A moment hierarchy for spins 1/2 on a polyhedron of 4 triangles, 8 quadrilaterals and 4 hexagons

All 20 sites have spin s = 1/2. H = Σ J Sᵢ·Sⱼ over 34 bonds:
J = 1 on the path 1–2–…–20, 1–4, 1–11, 2–10, 3–8, 3–10, 4–11, 5–12, 6–18, 7–19, 9–14, 13–17, 15–17, 15–19, 16–20, 18–20
It has 1,048,576 states and 8 site symmetries. Enclose its ground-state energy E₀.

Bounds are rounded outwards (lower ones down, upper ones up). Gaps and percentages come from the printed bounds.

Luttinger–Tisza. As a matrix, J + diag(μ) ⪰ 0 for μ = 1.73 on {1,2,16,20}, 3.07 on {3,4,10,11,15,17,18,19} and 2.94 on {5…9,12,13,14}. Then H + ½Σ μSᵢ² is a sum of squares, and E₀ ≥ −½Σ μ s(s+1) = −½(4×1.73×0.75 + 8×3.07×0.75 + 8×2.94×0.75) ≥ −20.625. With s² instead, unentangled states have ⟨H⟩ ≥ −6.875.

Or split H into solvable pieces and their symmetry images, and add up the minima. S(A) sums the spins on the sites A:
  0.5 S₃·S(2,4,8,10) ≥ −0.5×(1/2)×(2 + 1) = −0.75 [8 images]
  0.5 S₁·S(2,4,11) ≥ −0.5×(1/2)×(3/2 + 1) = −0.625; likewise S₂·S(1,3,10), S₁₆·S(15,17,20) and S₂₀·S(16,18,19)
  0.5 S₅·S(4,6,12) ≥ −0.5×(1/2)×(3/2 + 1) = −0.625 [8 images]
Pairs in several pieces get their full J: 2×0.5 = 1 on 1–2, 1–4, 3–4, 3–8, 3–10, 5–6, 5–12 (and pairs equivalent by symmetry). So E₀ ≥ −8×0.75 − 4×0.625 − 8×0.625 = −13.5. Luttinger–Tisza's optimum would make 0.5 S₅·S(4,6,12) ≈ −1.10, below its minimum.

Singlets on 1–11, 2–10, 3–4, 5–12, 6–18, 7–19, 8–9, 13–17, 14–15, 16–20 give E₀ ≤ −10×0.75 = −7.5.

Matrix-product states of spin 0 keeping 10, 30 and 100 multiplets (1 s) certify E₀ ≤ −11.097, −11.116 and −11.116. From below, minimize ⟨H⟩ over moments that obey ⟨O†O⟩ ≥ 0 for O in a growing span of operators, and two commutator conditions that any ground state meets. Quadratics are Sᵢ·Sⱼ, Sᵢ×Sⱼ and the symmetric traceless tensors SᵢᵃSⱼᵇ. Gaps are relative to the best trial energy, −11.116:
  the identity and the 20 spins, which is Luttinger–Tisza with the best μ (30 moments, <0.1 s): E₀ ≥ −20.598, gap 85%
  + quadratics on the 34 bonds (245 moments, 0.1 s): E₀ ≥ −11.794, gap 6.1%
  + quadratics on 86 pairs within distance 2 (1053 moments, 1 s): E₀ ≥ −11.585, gap 4.2%
  + quadratics on all 190 pairs (1928 moments, 9 s): E₀ ≥ −11.375, gap 2.3%
  + ⟨[H, Sᵢ·Sⱼ×Sₖ]⟩ = 0 (1928 moments, 9 s): E₀ ≥ −11.343, gap 2.0%
  + ⟨[O†, [H, O]]⟩ ≥ 0 (1928 moments, 29 s): E₀ ≥ −11.288, gap 1.5%
  + Sᵢ(Sⱼ·Sₖ) and Sᵢ·Sⱼ×Sₖ on connected sites (5458 moments, 110 s): E₀ ≥ −11.158, gap 0.38%
So −0.5579 ≤ E₀/20 ≤ −0.5558. Entanglement gains at least −6.875 + 11.116 = 4.241, and the enclosure's width, 0.042, is 0.99% of that.

The quadratics gain 9.223 in reaching −11.375. That bound falls to −11.557 (2% of the gain lost) without Sᵢ·Sⱼ, falls to −11.463 (under 1% of the gain lost) without Sᵢ×Sⱼ and falls to −11.392 (under 1% of the gain lost) without the tensors.

Uncertified mean ⟨Sᵢ·Sⱼ⟩ in the last relaxation (trial state in brackets), for 58 of the 190 pairs:
  distance 1: −0.661 (−0.661) on 2 pairs like 1–2, −0.134 (−0.134) on 8 pairs like 1–4, −0.424 (−0.424) on 4 pairs like 3–4, −0.360 (−0.356) on 8 pairs like 3–8, −0.288 (−0.288) on 4 pairs like 3–10, −0.359 (−0.358) on 4 pairs like 5–6, −0.398 (−0.397) on 4 pairs like 5–12
  distance 2: 0.096 (0.096) on 8 pairs like 1–3
  distance 3: −0.016 (−0.015) on 8 pairs like 1–6
  distance 4: 0.014 (0.013) on 8 pairs like 1–7
The pieces' gap of 21% arises as the trial state's unrounded correlations give 0.5 S₃·S(2,4,8,10) ≈ −0.60 against −0.75, 0.5 S₁·S(2,4,11) ≈ −0.46 against −0.625 and 0.5 S₅·S(4,6,12) ≈ −0.56 against −0.625.

With ⟨H⟩ at most the trial energy, quadratics and commutators certify that in any ground state ⟨Sᵢ·Sⱼ⟩, averaged over the 8 pairs like 1–4, is in [−0.233, −0.081], out of [−0.75, 0.25]. Likewise S(S+1) ≤ 1.3, so the total spin is 0.